Hydrogen in a lens-shaped cavity

Hard paraboloids keep an electron to r + z < 3 and r − z < 4, with H = −½∇² − 1/r, in atomic units. Enclose E, the lowest level with L_z = 1, in the 3D continuum.

Bounds are rounded outwards (lower ones down, upper ones up), as are the least and greatest ratios before they are added. Gaps come from the printed numbers.

The cavity runs from z = −2 to 1.5, so the free atom gives E ≥ −0.125. The ball of radius 1.5 about the nucleus fits inside, so a local-energy bound in it gives E ≤ 3.232. The ball of radius 3.5 contains the cavity, so a local-energy bound in it gives E ≥ 0.2711.

With ξ = r + z, η = r − z and ψ = (x + iy) f(ξ)g(η), r(H − ε)ψ/ψ = α(ξ) + β(η) − 1, where
  αf = −ξf″ − 2f′ − ½εξf,
  βg = −ηg″ − 2g′ − ½εηg.
For positive f and g that vanish at the wall, min α + min β ≥ 1 proves E ≥ ε, and max α + max β ≤ 1 proves E ≤ ε, since (H − ε)ψ/ψ then has one sign (Barta). Put ξ = 3t in f and η = 4t in g, with derivatives in t from now on. When a quotient's numerator and denominator are expanded in t^j(1 − t)^(n − j), it is a weighted mean of the ratios of their coefficients.

At ε = 0.89:
  αf = −(1/3)t f″ − (2/3)f′ − 1.335t f, and a finite α needs f″(1) = −2f′(1),
  f = (1 − t)(24 − 3t − 10t² + 3t³) = 24 − 27t − 7t² + 13t³ − 3t⁴,
  α = (18 − 0.04t − 15.995t² + 13.35t³ − 4.005t⁴)/(24 − 3t − 10t² + 3t³),
  with ratios 18/24 ≈ 0.7500, 71.96/93 ≈ 0.7738, 91.885/125 ≈ 0.7351, 53.24/70 ≈ 0.7606, 11.31/14 ≈ 0.8079.
  βg = −0.25t g″ − 0.5g′ − 1.78t g, and a finite β needs g″(1) = −2g′(1),
  g = (1 − t)(31 + 14t − 20t² − 7t³ + 7t⁴ − t⁵) = 31 − 17t − 34t² + 13t³ + 14t⁴ − 8t⁵ + t⁶,
  β = (8.5 + 4.32t − 4.42t² − 13.9t³ + 22.96t⁴ − 12.46t⁵ + 1.78t⁶)/(31 + 14t − 20t² − 7t³ + 7t⁴ − t⁵),
  with ratios 8.5/31 ≈ 0.2742, 55.32/200 ≈ 0.2766, 144.68/515 ≈ 0.2809, 181.62/673 ≈ 0.2699, 125.44/471 ≈ 0.2663, 46.68/168 ≈ 0.2779, 6.78/24 ≈ 0.2825.
Since 0.735 + 0.266 > 1, E ≥ 0.89.

At ε = 0.94:
  αf = −(1/3)t f″ − (2/3)f′ − 1.41t f,
  f = (1 − t)(24 − 3t − 10t² + 3t³) = 24 − 27t − 7t² + 13t³ − 3t⁴,
  α = (18 − 1.84t − 15.77t² + 14.1t³ − 4.23t⁴)/(24 − 3t − 10t² + 3t³),
  with ratios 18/24 ≈ 0.75000, 70.16/93 ≈ 0.75441, 86.71/125 ≈ 0.69368, 49.04/70 ≈ 0.70057, 10.26/14 ≈ 0.73286.
  βg = −0.25t g″ − 0.5g′ − 1.88t g,
  g = (1 − t)(25 + 13t − 16t² − 8t³ + 7t⁴ − t⁵) = 25 − 12t − 29t² + 8t³ + 15t⁴ − 8t⁵ + t⁶,
  β = (6 + 2.5t + 1.06t² − 19.42t³ + 25.54t⁴ − 13.16t⁵ + 1.88t⁶)/(25 + 13t − 16t² − 8t³ + 7t⁴ − t⁵),
  with ratios 6/25 ≈ 0.24000, 38.5/163 ≈ 0.23620, 103.56/424 ≈ 0.24425, 129.82/558 ≈ 0.23265, 88.64/392 ≈ 0.22612, 32.4/140 ≈ 0.23143, 4.4/20 ≈ 0.22000.
Since 0.7545 + 0.2443 < 1, E ≤ 0.94.

Polynomials fitted to flatten α and β do better, and are checked exactly. Numerical solutions guide the fits and each ε. The ranges are taken at ε ≈ E, and gaps are relative to the rise 1.04 above the free level. Degree 2 gave no enclosure.
degree | range of α | range of β | lower | upper | relative gap | seconds
3 | 0.27 | 0.31 | 0.78 | 1.42 | 0.62 | 0.2
4 | 0.011 | 0.069 | 0.879 | 0.946 | 0.064 | 0.1
6 | 8.5e-5 | 0.0011 | 0.91397 | 0.91493 | 9.2e-4 | 0.1
8 | 2.4e-7 | 9.5e-6 | 0.9144558 | 0.9144634 | 7.3e-6 | 0.1
11 | 2.2e-10 | 2.3e-9 | 0.9144596096 | 0.9144596116 | 1.9e-9 | 0.2
α and β approach the separation constants 0.7443 and 0.2557 (uncertified).

Varying the limit on r + z:
limit on r + z | lower | upper
2.1 | 1.48362 | 1.48363
2.7 | 1.06125 | 1.06126
3 | 0.91445 | 0.91446
4.2 | 0.54947 | 0.54948